He⁺ in a spherical cavity with a harmonic potential: hypervirial bounds

In atomic units, H = −½∇² − 2/r + 0.00125r² acts in the 3D continuum region r < 10, with ψ = 0 at r = 10. Use moments of the density to locate E, the lowest level with ℓ = 3, and its force on the wall at r = R = 10, meaning −∂E/∂R at fixed potential. Levels are counted within that sector.

Bounds, including intermediate ones, are rounded outwards (lower ones down, upper ones up). Gaps come from the printed numbers.

With r = 10x and e = 200E, u = r × (radial function) obeys −u″ + Qu = eu, where Q = 12/x² − 40/x + 25x². Let ∫u² dx = 1 and w = u′(1)². For g(0) = 0, the commutator with g∂ + ∂g gives ⟨Dg⟩ = g(1)w, where Dg = ½g‴ + 2(e − Q)g′ − Q′g. So
  g = x: w = 2e + 40⟨1/x⟩ − 100⟨x²⟩
  g = x²: w = 4e⟨x⟩ − 24⟨1/x⟩ + 120 − 150⟨x³⟩
  g = x³: w = 6e⟨x²⟩ − 45 + 200⟨x⟩ − 200⟨x⁴⟩
  g = x⁴: w = 8e⟨x³⟩ − 60⟨x⟩ + 280⟨x²⟩ − 250⟨x⁵⟩
  g = x⁵: w = 10e⟨x⁴⟩ − 66⟨x²⟩ + 360⟨x³⟩ − 300⟨x⁶⟩
  g = x⁶: w = 12e⟨x⁵⟩ − 60⟨x³⟩ + 440⟨x⁴⟩ − 350⟨x⁷⟩
  g = x⁷: w = 14e⟨x⁶⟩ − 39⟨x⁴⟩ + 520⟨x⁵⟩ − 400⟨x⁸⟩
  g = x⁸: w = 16e⟨x⁷⟩ + 600⟨x⁶⟩ − 450⟨x⁹⟩
If Dg > 0 inside and g(1) ≤ 0, the two sides have opposite signs, so no level has that e. Dg is linear in e, so checking two energies excludes all between. The windows below are placed knowing the levels, from local-energy bounds.

The term 0.00125r² is at least 0. Removing the wall at r = 10 lowers every level, to the Coulomb level n = 3 + 1 = 4, so E ≥ −2²/(2·4²) = −0.1250. The search therefore starts at e = −25.

g = 2x + 3x² − 25x³ + 25x⁴ − 6x⁶ has g(1) = −1 and
  x·Dg = e(4x + 12x² − 150x³ + 200x⁴ − 72x⁶) + 8 + 1485x − 6500x² + 6800x³ − 90x⁴ + 2360x⁵ − 6250x⁶ + 2100x⁸.
At e = −25 that is 8 + 1385x − 6800x² + 10550x³ − 5090x⁴ + 2360x⁵ − 4450x⁶ + 2100x⁸, which stays above 7.9 on 0 < x < 1, coming closest near x = 0.
At e = −20 that is 8 + 1405x − 6740x² + 9800x³ − 4090x⁴ + 2360x⁵ − 4810x⁶ + 2100x⁸, which stays above 0.8 on 0 < x < 1, coming closest near x = 0.53.
This excludes −25 ≤ e ≤ −20.

g = 2x − 23x² + 140x³ − 405x⁴ + 576x⁵ − 397x⁶ + 107x⁷ has g(1) = 0 and
  x·Dg = e(4x − 92x² + 840x³ − 3240x⁴ + 5760x⁵ − 4764x⁶ + 1498x⁷) + 632 − 9060x + 52300x² − 151616x³ + 234630x⁴ − 206853x⁵ + 156890x⁶ − 172800x⁷ + 138950x⁸ − 42800x⁹.
At e = −20 that is 632 − 9140x + 54140x² − 168416x³ + 299430x⁴ − 322053x⁵ + 252170x⁶ − 202760x⁷ + 138950x⁸ − 42800x⁹, which stays above 5.3 on 0 < x < 1, coming closest near x = 0.27.
At e = −12 that is 632 − 9108x + 53404x² − 161696x³ + 273510x⁴ − 275973x⁵ + 214058x⁶ − 190776x⁷ + 138950x⁸ − 42800x⁹, which stays above 0.5 on 0 < x < 1, coming closest near x = 0.52.
This excludes −20 ≤ e ≤ −12.

g = x − 25x² + 272x³ − 1513x⁴ + 4472x⁵ − 7367x⁶ + 6823x⁷ − 3334x⁸ + 671x⁹ has g(1) = 0 and
  x·Dg = e(2x − 100x² + 1632x³ − 12104x⁴ + 44720x⁵ − 88404x⁶ + 95522x⁷ − 53344x⁸ + 12078x⁹) + 640 − 15240x + 145180x² − 718892x³ + 2055690x⁴ − 3561977x⁵ + 3926210x⁶ − 3301740x⁷ + 3034730x⁸ − 2729200x⁹ + 1500300x¹⁰ − 335500x¹¹.
At e = 5 that is 640 − 15230x + 144680x² − 710732x³ + 1995170x⁴ − 3338377x⁵ + 3484190x⁶ − 2824130x⁷ + 2768010x⁸ − 2668810x⁹ + 1500300x¹⁰ − 335500x¹¹, which stays above 0.33 on 0 < x < 1, coming closest near x = 0.65.
At e = 15 that is 640 − 15210x + 143680x² − 694412x³ + 1874130x⁴ − 2891177x⁵ + 2600150x⁶ − 1868910x⁷ + 2234570x⁸ − 2548030x⁹ + 1500300x¹⁰ − 335500x¹¹, which stays above 0.62 on 0 < x < 1, coming closest near x = 0.36.
This excludes 5 ≤ e ≤ 15.

Local-energy bounds show that the lowest level is the only one between e = −12 and 5, with the next Δ ≈ 47.2 higher. For each degree of g, linear programs extend chains of excluded windows inwards from those two values until the steps become small, each aimed part of the way to the known level and checked exactly. On what is left, any g with g(1) = 1 puts w between the extremes of Dg.
degree | new windows | e ≥ | e ≤ | gap/Δ | w ≥ | w ≤ | seconds
4 | 0 | −12 | 5 | 0.36 | 0 | 49 | 0.06
6 | 0 | −12 | 5 | 0.36 | 12 | 48 | 0.09
8 | 5 | −9 | 5 | 0.30 | 21 | 48 | 0.2
10 | 13 | −7.4 | −6.3 | 0.023 | 24.2 | 26.1 | 0.4
12 | 9 | −6.80 | −6.65 | 0.0032 | 25.25 | 25.48 | 0.5
14 | 14 | −6.744 | −6.715 | 6.1e-4 | 25.335 | 25.381 | 0.8
16 | 14 | −6.7326 | −6.7311 | 3.2e-5 | 25.3529 | 25.3552 | 0.9
The best of these give −0.0336630 ≤ E ≤ −0.0336555, and the force w/(2R³) = w/2000 lies between 0.0126764 and 0.0126776.

The eigenfunction has e ≈ −6.73, ⟨1/x⟩ ≈ 1.859, ⟨x⟩ ≈ 0.5785 and ⟨x²⟩ ≈ 0.3554 (uncertified), so the first relation reads w ≈ −13.46 + 74.36 − 35.54 ≈ 25.4.